The 5gπ level of LiHe⁴⁺ at R = 4 bohr

An electron in ℝ³ has H = −½Δ − 3/r_A − 2/r_B in atomic units, with A and B fixed 4 apart. In ξ = (r_A+r_B)/4 and η = (r_B−r_A)/4, 5gπ has axial angular momentum m = 1, no node in ξ and 3 nodes in η. We enclose the 5gπ eigenvalue E.

Bounds are rounded outwards (lower ones down, upper ones up). Gaps and percentages come from the printed numbers, unless stated otherwise.

At R = 0 the level is the 5g state of charge 5, at −1/2. 2pπ, 3dπ, 4fπ and 5gπ never cross, so at large R they end at −9/8 (n = 2 on A), −1/2 (n = 2 on B), −1/2 (n = 3 on A) and −9/32 (n = 4 on A), 5gπ with parabolic numbers n₁ = 0, n₂ = 2. The united-atom series −1/2 − (17/5775)R² estimates −0.5471, without proof.

With E = −(1/8)p², 2r_Ar_B(H−E) splits into
X = −∂(ξ²−1)∂ + 1/(ξ²−1) + p²(ξ²−1) − 20ξ on ξ > 1 and Y = −∂(1−η²)∂ + 1/(1−η²) + p²(1−η²) − 4η on |η| < 1.
Let α be X's lowest eigenvalue, and β Y's fourth. Both grow with p, and they cancel at the p of 5gπ. So any p and λ with α ≥ λ ≥ −β prove E ≥ −(1/8)p², and the reverse inequalities prove the reverse.

For a lower bound take p = 2.11 and λ = −22.3, and put ν = 20/2p = 1000/211 and x = 4.22(ξ−1). Expand in Laguerre functions, f = √x e^(−x/2) Σ cₖLₖ⁽¹⁾(x), whose squared norms go as the binomials C(k+1,1). X is the diagonal 8.44(k+1) − ν(ν−1) − 20, plus D†D with D = x d/dx + x/2 − 789/211, minus 2.11/(x+8.44). D†D is a sum of squares that link neighbouring k. The last term is −1/4 plus more squares, since f²x/(x+8.44) is the minimum of (f−d)² + xd²/8.44 over a second series d with coefficients dₖ. Dropping the squares that reach k ≥ 3 can only lower X + 22.3. It leaves a diagonal tail ≥ 18.0 and this form, exact in the proof and rounded here:
−7.232c₀² + 2.416c₁² + 28.94c₂² + (3.239c₀ + 2c₁)² + 2(2.239c₁ + 3c₂)² + 0.25(c₀ − d₀)² + 0.5(c₁ − d₁)² + 0.75(c₂ − d₂)² + 0.05924(d₀ − d₁)² + 0.1777(d₁ − d₂)².
Gaussian elimination, here and below on the exact form, gives the pivots 0.309 (d₀), 3.31 (c₀), 0.725 (d₁), 4.03 (c₁), 0.882 (d₂), 2.74 (c₂). Each negative one counts an eigenvalue under λ, and with no negative pivot, α ≥ −22.3.

On series Σ (2l+1)uₗPₗ⁽¹⁾(η) of associated Legendre functions, Y − 22.3 has the form Σ C(l+1,2)[(2l+1)(l²+l−26.3)uₗ² + 4(l+2)(uₗ−uₗ₊₁)² + 4.4521(l+2)(l+3)(uₗ−uₗ₊₂)²/(2l+3)]. Dropping the squares that reach l ≥ 8 leaves a tail ≥ 45.7 and this symmetric 7×7 band matrix:
l | diagonal | to l+1 | to l+2 | pivot
1 | −50.21 | −12 | −10.69 | −50.2
2 | −206.3 | −48 | −38.16 | −203
3 | −332.9 | −120 | −89.04 | −320
4 | 1.150 | −240 | −170.0 | 47.1
5 | 1647 | −420 | −287.7 | 744
6 | 5548 | −672 | – | 3080
7 | 13434 | – | – | 12911
With 3 negative pivots, β ≥ 22.3 and E ≥ −(1/8)(2.11)² ≥ −0.557.

For an upper bound keep every square, but set the coefficients with k ≥ 3 or l ≥ 8 to zero, which can only raise α and β. At p = 2.09, λ = −22.5 and ν = 1000/209, X + 22.5 gives
−7.499c₀² + 1.723c₁² + 27.66c₂² + (3.285c₀ + 2c₁)² + 2(2.285c₁ + 3c₂)² + 3(1.285c₂)² + 0.25(c₀ − d₀)² + 0.5(c₁ − d₁)² + 0.75(c₂ − d₂)² + 0.05981(d₀ − d₁)² + 0.1794(d₁ − d₂)² + 0.3589d₂²,
which is about −1.9 at (d₀, c₀, d₁, c₁, d₂, c₂) = (6, 8, −2, −4, 0, 1), so α < −22.5. Y − 22.5 gives Σ C(l+1,2)[(2l+1)(l²+l−26.5)uₗ² + 4(l+2)(uₗ−uₗ₊₁)² + 4.3681(l+2)(l+3)(uₗ−uₗ₊₂)²/(2l+3)]:
l | diagonal | to l+1 | to l+2 | pivot
1 | −51.02 | −12 | −10.48 | −51.0
2 | −210.1 | −48 | −37.44 | −207
3 | −343.2 | −120 | −87.36 | −331
4 | −20.78 | −240 | −166.8 | 23.7
5 | 1607 | −420 | −282.2 | −237
6 | 5931 | −672 | – | 19984
7 | 15000 | – | – | 15209
With 4 negative pivots, β < 22.5 and E < −0.546.

Keeping N Laguerre and L Legendre terms, and tuning p, gives these bounds on E. The spreads are the distances between the two bounds on α, and on β, at the true p.
N | L | α spread | β spread | lower | upper | gap/(−E) | time
0 | 0 | – | – | −1.13 | none | – | 6 ms
2 | 5 | 2 | 2 | −0.639 | −0.530 | 20% | 8 ms
3 | 7 | 0.06 | 0.007 | −0.5522 | −0.5502 | 0.36% | 9 ms
4 | 9 | 6×10⁻⁵ | 5×10⁻⁶ | −0.5508707 | −0.5508689 | 0.00033% | 8 ms
5 | 9 | 3×10⁻⁷ | 5×10⁻⁶ | −0.55086980 | −0.55086965 | 2.7×10⁻⁵% | 9 ms
5 | 11 | 3×10⁻⁷ | 9×10⁻¹⁰ | −0.5508696659 | −0.5508696580 | 1.4×10⁻⁶% | 8 ms
The first row, with no squares, solves 4p + 10/p − 100/p² = 4.25. With long cuts but one whole group of squares omitted, the bound is −0.742 without D†D (35% too low), −0.694 without 4(1−η) (26% too low), −0.638 without p²(1−η²) (16% too low) and −0.5533 without the differences of the dₖ (0.44% too low). The estimate −0.5471 was 0.68% too high.

Uncertified, the eigenfunctions of X and Y for 5gπ have ⟨ξ⟩ = 2.115, ⟨ξ²⟩ = 4.863, ⟨η⟩ = −0.043 and ⟨η²⟩ = 0.470. So ⟨1/r_A⟩ = (1/2)(2.115 − 0.043)/(4.863 − 0.470) = 0.236, ⟨1/r_B⟩ = (1/2)(2.115 + 0.043)/(4.863 − 0.470) = 0.246. Their unrounded values give ⟨−½Δ⟩ = 0.648 and, by the virial theorem, dE/dR = −0.024.

Changing the number of ξ nodes from 0, cuts that reach a gap of 0.01% before rounding give:
level | ξ, η nodes | p | N | L | E
5gπ | 0, 3 | 2.1 | 4 | 8 | [−0.55088, −0.55086]
6gπ | 1, 3 | 1.7 | 5 | 8 | [−0.37506, −0.37504]
7gπ | 2, 3 | 1.5 | 6 | 7 | [−0.27202, −0.27199]
8gπ | 3, 3 | 1.3 | 10 | 7 | [−0.20637, −0.20635]
9gπ | 4, 3 | 1.1 | 14 | 7 | [−0.16195, −0.16194]
Written as −25/(2(n−δ)²), their midpoints have the quantum defects δ ≈ 0.236, 0.227, 0.221, 0.217 and 0.214.